Four bosons in a tilted box with two barriers, in one dimension

Four bosons (ħ = m = 1) move in the continuum between hard walls at x = ±3, in the potential v(x) = 4χ[−1.25, −0.75] + 0.5x + χ[0.75, 1.25], where χ is 1 on its interval and 0 elsewhere. They have the Gaussian repulsion w(r) = exp(−r²). E is the lowest level, and E′ the second level.

Bounds, including those on one-particle levels and Onsager's cost, are rounded outwards (lower ones down, upper ones up). Tabulated gaps and the percentage recovered come from the printed numbers.

The lowest one-particle levels are:
orbital | free wavenumber | energy to first order in v | certified at least
1 | (1/6)π | 0.137 + 0.623 | 0.088
2 | (1/3)π | 0.548 + 0.616 | 0.772
3 | (1/2)π | 1.234 + 0.042 | 1.761
Dropping w gives E ≥ 4 × 0.088 = 0.352.

Onsager: w is positive definite, so the four particles with countercharges 0.9, 1, 0.9 and 0.9 at −2.25, −1.75, −0.5 and 0.75 have energy ≥ 0, self-terms included. In place of their repulsion, v gains 0.9w(|x + 2.25|) + w(|x + 1.75|) + 0.9w(|x + 0.5|) + 0.9w(|x − 0.75|), at a cost of ½(4 + 0.9² + 1² + 0.9² + 0.9²)w(0) + 0.9w(0.5) + 1.71w(1.25) + 0.81w(1.75) + 0.9w(2.5) + 0.81w(3) ≤ 4.815. The new levels give E ≥ 4 × 1.732 − 4.815 = 2.113, recovering 65% of w's effect (about 2.70).

A preliminary trial state gives E ≤ 3.06. Bazley's inequality w ≥ P[P(w + c)⁻¹P]⁻¹P − c holds for any projection P and shift c > 0. If P keeps the orbital products with energy under the cutoff 3.06 + 6c, all others stay at or above 3.06, and a finite matrix gives the bound. Projected singly, the pairs in the orbitals (1,1,1,1), even or odd under exchange, would trade means for harmonic means:
pair | number | ⟨w⟩ | 1/⟨1/(w + 0.2)⟩ − 0.2
(1,1) even | 6 | 0.720 | 0.552
First order is about 0.352 + 6 × 0.720 ≈ 4.672. The cutoff 4.26 keeps 13 states and gives 2.875. The best trial state's main configurations in the first eight orbitals have these uncertified weights.
orbitals | energy | in that matrix's lowest state | in the best trial state
(1,1,1,2) | 3 × 0.088 + 0.772 = 1.036 | 0.5752 | 0.5506
(1,1,2,2) | 2 × 0.088 + 2 × 0.772 = 1.720 | 0.2546 | 0.2729
(1,1,1,1) | 4 × 0.088 = 0.352 | 0.0929 | 0.0813
(1,1,2,3) | 2 × 0.088 + 0.772 + 1.761 = 2.709 | 0.0240 | 0.0379
(1,1,1,3) | 3 × 0.088 + 1.761 = 2.025 | 0.0213 | 0.0297
(1,2,2,2) | 0.088 + 3 × 0.772 = 2.404 | 0.0248 | 0.0172
(1,1,3,3) | 2 × 0.088 + 2 × 1.761 = 3.698 | 0.0053 | 0.0042
all others | – | 0.0019 | 0.0062

Rayleigh–Ritz gives upper bounds, and gaps are relative to w's effect, 2.70.
c | cutoff | states | lower | upper | gap | time
0.2 | 4.26 | 13 | 2.87 | 3.08 | 7.8% | 30 ms
0.7 | 7.26 | 38 | 3.018 | 3.061 | 1.6% | 30 ms
1.5 | 12.06 | 111 | 3.0510 | 3.0546 | 0.13% | 40 ms
3 | 21.06 | 343 | 3.05359 | 3.05417 | 0.021% | 70 ms
7 | 45.06 | 1564 | 3.05372 | 3.05415 | 0.016% | 1.2 s
So 3.05372 ≤ E ≤ 3.05415. Even without w, the enclosures of the orbital energies would leave a gap of 0.00042. The trial state has ⟨Σw⟩ ≈ 1.73 and largest natural occupations 3.496, 0.477, 0.022, 0.004.

The same method encloses the other states.
state | bound without w | main orbitals and weight | lower | upper | minus E
second level | 1.036 | (1,1,2,2), 43% | 3.59313 | 3.59350 | [0.53898, 0.53978]
third level | 1.720 | (1,1,1,3), 43% | 4.07718 | 4.07756 | [1.02303, 1.02384]

Other repulsions give:
w | E | E′ − E
0.1 exp(−r²) | [0.77492, 0.77539] | [0.53699, 0.53784]
0.25 exp(−r²) | [1.33877, 1.33930] | [0.42497, 0.42591]
0.5 exp(−r²) | [2.04066, 2.04122] | [0.50351, 0.50454]
1.5 exp(−r²) | [3.82632, 3.82692] | [0.72091, 0.72219]